Proving the ground-state spin of a six-site cluster with eight bonds as the repulsion varies

The six sites have one orbital each, and the eight bonds are 1–2–3–4, 5–6, 1–3, 1–4, 1–5 and 2–4. The Hamiltonian is H = −t Σ hᵢⱼ + U Σ nᵢ↑nᵢ↓, where hᵢⱼ = Σσ (c†ᵢσ cⱼσ + h.c.) hops along a bond. Here t = −1, so energies are in units of |t|.

E(S) is the finite model's lowest energy with five electrons and total spin S. Which spin is lowest at each point of 0.5 ≤ U ≤ 2?

Lower bounds are rounded down, intervals where the spin is proved are rounded inwards, and those that contain a crossing outwards. Percentages come from the printed intervals.

The one-electron levels are −1.704, −1 (twice), −0.509, 1.117 and 3.097, so five free electrons leave an open shell, with three in the two orbitals at −1. Values on a grid prove nothing in between, but each E is a minimum of functions linear in U, and so is concave. It therefore lies above the chord through any two lower bounds, between their points, and below the straight line ⟨H(U)⟩ of any one trial state, whose slope is that state's number of doubly occupied sites. The lower bounds below come from verified Cholesky factorizations (the numbers of multiplets are 210 for S = 1/2 and 84 for S = 3/2; 0.1 s in all), and the lines from the lowest state at each point, rounded upwards.

U | E(1/2) ≥ | line above E(1/2) | E(3/2) ≥ | line above E(3/2) | other spins ≥
0.5 | −5.8982 | −6.3729 + 0.9495U | −5.6245 | −5.904 + 0.5592U | −3.0966
1.385 | −5.1742 | −6.1318 + 0.6915U | −5.1744 | −5.8086 + 0.4581U | −3.0966
1.4 | −5.1639 | −6.1262 + 0.6875U | −5.1675 | −5.8063 + 0.4564U | −3.0966
1.5 | −5.0964 | −6.0887 + 0.6616U | −5.1225 | −5.7899 + 0.4451U | −3.0966
2 | −4.7952 | −5.8905 + 0.5478U | −4.9138 | −5.694 + 0.3902U | −3.0966

The lines above E(3/2) from U = 1.5 and 2 meet at U ≈ 1.7468, at a height of −5.0124. The nearest rival chord, under E(1/2), is at −4.9477 there and clears both ends too, so S = 3/2 on that whole interval. The points were chosen one at a time, each near the middle of a long stretch that was still open. Using every interval's chords and the lines from its two ends, they decide this much:

point added | proved | share of the range left open
0.5 and 2 | S = 1/2 on (0.5, 1.07); S = 3/2 on (1.66, 2) | 39%
1.5 | S = 1/2 on (0.5, 1.33); S = 3/2 on (1.43, 2) | 6.7%
1.4 | S = 1/2 on (0.5, 1.378); S = 3/2 on (1.391, 2) | 0.87%
1.385 | S = 1/2 on (0.5, 1.3832); S = 3/2 on (1.3851, 2) | 0.13%

The doublet and the quartet cross somewhere in 1.3832 ≤ U ≤ 1.3851. At U = 1.385 their lines' slopes are 0.6915 and 0.4581, so raising U favours the quartet.